Error bounds on the quadrupole moment Θ_zz of nitrous oxide

Nitrous oxide, NNO, is linear, in the order N–N′–O along z. It has N–N′ = 1.13 Å and N′–O = 1.18 Å. Ĥ is the Coulomb Hamiltonian of 16 electrons (6 more are frozen) in 11 orbitals: 4σ² 5σ² 6σ² 1π⁴ 7σ² 2π⁴ of Hartree–Fock (RHF) in cc-pVDZ, and the lowest 3 of the 4 virtual combinations closest to the STO-3G space. Its rounded integrals define a finite-basis problem, not the continuum one. Energies are in mEh, with totals counted from E(RHF) = −183.696 Eh. The Fock levels are 4σ −1618 (44% on N′), 5σ −1424 (47% on N′), 6σ −829 (73% on O), 1π −761 (53% on N′), 7σ −693 (84% on N), 2π −485 (57% on O), 3π 208 and 8σ 501 (44% on N′). Percentages are uncertified weights of orbitals on atoms and, below, of vectors in excitations i → a of the RHF determinant (only the largest are listed).

ψ is the lowest of 2377 ¹A₁ states (in C₂v), and A is the quadrupole moment Θ_zz, ½Σq(3z² − r²) over all charges q, about the centre of nuclear charge (in ea₀²). Operators are projected on these states. Enclose ⟨A⟩ in ψ from the means E, a and standard deviations σ, Δ of Ĥ, A in trial states φ: configuration interaction truncated by excitation rank. A sharp floor under the second level may be used. Bounds are rounded outwards. Widths are taken from the printed bounds; other table entries, intermediate steps and diagnostics use unrounded values.

As an exception, ratios quoted in the text come from the printed numbers. Bounds on sin θ are rounded up, and the worst-case cos θ down.

The one-electron matrix of A has the rounded eigenvalues −8.7, −7.29, −4.8 (×2), −3.94 (×2), −2.66, −1.46, 0.21, 0.43 (×2), and the nuclei and frozen electrons add 52.21. Filling the unrounded ones from either end with 8 pairs gives A₋ = −23 ≤ A ≤ A₊ = 20.8. Shell by shell, RHF gives 52.207 (nuclei and frozen electrons) − 2×1.449 (4σ) − 2×2.204 (5σ) − 2×5.861 (6σ) − 4×1.416 (1π) − 2×7.637 (7σ) − 4×3.857 (2π) ≈ −3.19. The determinant's Δ² = 4×2.33² (1π → 3π) + 2×2.40² (6σ → 8σ) + 4×0.766² (2π → 3π) + 2×0.913² (7σ → 8σ) + 2×0.611² (4σ → 8σ) + 2×0.451² (5σ → 8σ) ≈ 6.20², and its σ² = 551² is 27% 2π² → 3π², 19% 1π² → 3π² and 9.2% 4σ 1π → 3π 8σ. The second ¹A₁ level (90% 2π → 3π), rounded down, is β = 142. A verified Cholesky factorization of Ĥ − β plus a rank-one term proves that only ψ lies below it (this step needs the whole matrix, and is not timed below).

Write ψ = φ cos θ + χ sin θ, with χ ⊥ φ. Any admixture of levels above β adds to the spread of φ's energy, so (Temple, Eckart) tan θ ≤ σ/(β − E), which for CISD is 231.5/(142 + 149.5): at worst, sin θ = 0.622 and cos θ = 0.7830. If B ⪰ 0 has mean b in φ, Cauchy–Schwarz gives ⟨B⟩ ≥ ⟨ψ|B|φ⟩²/b ≥ (b cos θ − Δ sin θ)²/b for a positive bracket (Weinhold). Here a = −2.89 and Δ = 5.261. For B = A + 23 the bracket is 20.11×0.7830 − 5.261×0.622 = 12.47, so ⟨A⟩ ≥ −23 + 12.47²/20.11 ≈ −15.3. For B = 20.8 − A the bracket is 23.69×0.7830 − 5.261×0.622 = 15.28, so ⟨A⟩ ≤ 20.8 − 15.28²/23.69 ≈ 11.0.

The same steps for each trial state, with the milliseconds taken to find it, give:
φ | dimension | ms | E | σ | a | Δ | sin θ ≤ | lower | upper
RHF | 1 | <0.1 | 0.0 | 551 | −3.19 | 6.20 | 0.969 | A₋ | A₊
CISD | 97 | 1 | −149.5 | 232 | −2.89 | 5.26 | 0.622 | −15.3 | 11.0
CISDT | 449 | 15 | −159.3 | 158 | −2.94 | 5.18 | 0.464 | −11.3 | 6.2
CISDTQ | 1281 | 300 | −167.4 | 54.0 | −2.91 | 5.08 | 0.172 | −5.2 | −0.5
CISDTQ5 | 2049 | 1500 | −168.1 | 17.6 | −2.91 | 5.07 | 0.0567 | −3.6 | −2.2

Every interval contains the RHF value, −3.19, so the direction of the correlation shift is not decided. ⟨A⟩ is negative, as CISDTQ is the first to prove. The width at CISDTQ5 is 5.0 times 0.281, the distance from RHF's −3.189 to the uncertified true −2.908.

Diagonalization (uncertified) gives E₀ = −168.12 and ⟨A⟩ = −2.908, and locates the slack. For some of the trial states, the table compares the bound on sin θ that an exact E₀ would allow with the true value, and then shows what the error χ is made of and how much it changes ⟨A⟩:
φ | E − E₀ | Eckart's √((E − E₀)/(β − E₀)) | true sin θ | χ | unsigned cosine of χ and (A − a)φ | linear term, sin 2θ ⟨χ, Aφ⟩ | ⟨A⟩ − a
CISD | 19 | 0.25 | 0.096 | 44% triples | 0.012 | −0.013 | −0.022
CISDT | 8.8 | 0.17 | 0.062 | 86% quadruples | 0.063 | 0.040 | 0.035
CISDTQ | 0.72 | 0.049 | 0.015 | 83% 5-fold excitations | 0.0077 | −0.0011 | −0.0013
CISDTQ5 | 0.069 | 0.015 | 0.0041 | 97% 6-fold excitations | 0.0093 | 0.00039 | 0.00037

At CISDT, the bound on sin θ is 7.5 times the truth: it allows for an error only 310 above E₀, while the root-mean-square excitation is 2560. For CISDT, (A − a)φ is 85% singles and χ mainly quadruples, and taking the two as parallel overstates the linear term 16-fold.

With CISDTQ5's sin θ ≤ 0.0567, other observables are bounded too:
observable | range | RHF | a | Δ | lower | upper
occupation of 3π, the number of electrons in that shell | [0, 4] | 0 | 0.18 | 0.576 | 0.12 | 0.27
N′–O midpoint density, the density of all electrons halfway between those nuclei (in a₀⁻³) | [0, 0.569] | 0.542 | 0.542 | 0.0841 | 0.530 | 0.551

Varying N′–O, with new orbitals, CISDTQ5 gives:
N′–O | β − E | σ | sin θ ≤ | range | a | Δ | lower | upper
1.00 Å | 360 | 14.8 | 0.0412 | [−20.9, 18.3] | −3.25 | 4.56 | −3.66 | −2.84
1.18 Å | 310 | 17.6 | 0.0567 | [−23, 20.8] | −2.9 | 5.07 | −3.6 | −2.2
1.30 Å | 282 | 19.2 | 0.0680 | [−24.7, 22.4] | −2.5 | 5.49 | −3.4 | −1.6
1.40 Å | 262 | 19.7 | 0.0750 | [−26.2, 23.6] | −2.2 | 5.85 | −3.2 | −1.1